Random springs in a harmonic rhombic chain: the zero-point energy

Atoms of mass 1 (A) and 1/2 (B) on the infinite rhombic chain (each hub A is linked to the next through two B sites in parallel) have one displacement x each. An A site (1/3 of all) has 4 neighbours, and a B site has 2 neighbours. A bond costs ½K(x_i − x_j)², with K = 1, and each site has a tether 2x². Independently, with probability 1/2, each bond has its stiffness multiplied by 1/9.
Bound the quantum ground-state energy per atom, e, with ħ = 1.

Bounds and ranges, including those in percent, are rounded outwards (lower ends down, upper ends up). Gaps and other percentages come from the printed bounds.

Let ξ = 1 or 1/9 be the factor on a bond's stiffness, so that ξ_k = ⟨ξᵏ⟩ = 5/9, 41/81, 365/729, 3281/6561. With D the force-constant matrix in mass-weighted coordinates, e = ½ tr √D per atom. This is 1.614836 to 1.614837 if every ξ = 1, and 1.319740 to 1.319741 if every ξ = 1/9. It is jointly concave in the ξ's and, as a trace norm, jointly convex in their square roots. By Jensen's inequality, the uniform crystal with ξ = 5/9 gives e ≤ 1.4769, and that with ξ = 4/9 = ⟨√ξ⟩² gives e ≥ 1.4397. Raising one ξ lowers D^(−1/2), and with it the slope of e in any other, so e is also concave in the probability. Two pure domains thus give e ≥ 1/2 × 1.614836 + 1/2 × 1.319740 ≥ 1.4672.

At most μ₀ = 1 mode per atom can have ω > 0. The moments μ_k = tr Dᵏ per atom are sums over closed walks on the springs. Staying on one has the weight K(1/m_i + 1/m_j), and stepping to another at the same atom ±K/m (a tether is a spring with one end fixed). Using one bond j times brings a factor ξ_j:
μ₁ = 20/3 + 4ξ₁ = 80/9
μ₂ = 48 + (160/3)ξ₁ + 12ξ₂ + (28/3)ξ₁² = 21040/243
μ₃ = 1088/3 + 576ξ₁ + 240ξ₂ + 176ξ₁² + 36ξ₃ + 84ξ₁ξ₂ + 8ξ₁³ = 657184/729
μ₄ = 2816 + (17408/3)ξ₁ + (10112/3)ξ₂ + 2432ξ₁² + 960ξ₃ + (6464/3)ξ₁ξ₂ + 128ξ₁³ + 108ξ₄ + 336ξ₁ξ₃ + (580/3)ξ₂² + 176ξ₁²ξ₂ + (56/3)ξ₁⁴ = 64502848/6561

Now 2e sums ω over the modes, and μ_k sums ω²ᵏ. By Hölder's inequality, e ≤ ½√(μ₀μ₁) ≤ 1.4908 and e ≥ ½√(μ₁³/μ₂) ≥ 1.4240. Polynomials that are nonnegative for ω ≥ 0 and have no odd power beyond ω, summed over the modes, do better:
(ω − 3)⁴(ω² + 12ω + 45) = ω⁶ − 45ω⁴ + 1215ω² − 3888ω + 3645 ≥ 0, so 7776e ≤ 3645μ₀ + 1215μ₁ − 45μ₂ + μ₃, or e ≤ 1.4726.
ω(ω − 3)⁴(ω³ + 12ω² + 52.2ω + 86.4) = ω⁸ − 37.8ω⁶ + 567ω⁴ − 5103ω² + 6998.4ω ≥ 0, so 13996.8e ≥ 5103μ₁ − 567μ₂ + 37.8μ₃ − μ₄, or e ≥ 1.4654.

Such polynomials with n double roots need the moments up to μ_2n, and the best roots are Gauss nodes. The moments are exact, from an expansion in the fluctuations of ξ with the listed number of terms.
n | μ_2n/μ_(2n−1) | terms | e ≥ | e ≤ | gap/upper bound | seconds from n − 1 to n
2 | 10.9 | 112 | 1.4684 | 1.4719 | 0.24% | 0.002
3 | 11.5 | 476 | 1.471310 | 1.471470 | 0.011% | 0.003
4 | 11.9 | 1818 | 1.471444 | 1.471456 | 0.00082% | 0.007
5 | 12.2 | 6394 | 1.471453 | 1.471456 | 0.00020% | 0.02
In all, 1.471453 ≤ e ≤ 1.471456.

The random mixture lies 0.283% to 0.285% above two pure domains. At other probabilities, with n = 9:
probability | μ₁ | μ₂ | e ≥ | e ≤ | excess over domains
0.1 | 464/45 | 115.16 | 1.586801 | 1.586802 | 0.092% to 0.094%
0.25 | 88/9 | 25312/243 | 1.544154 | 1.544155 | 0.200% to 0.201%
0.75 | 8 | 1888/27 | 1.396673 | 1.396674 | 0.226% to 0.227%
0.9 | 112/15 | 4528/75 | 1.350776 | 1.350777 | 0.113% to 0.114%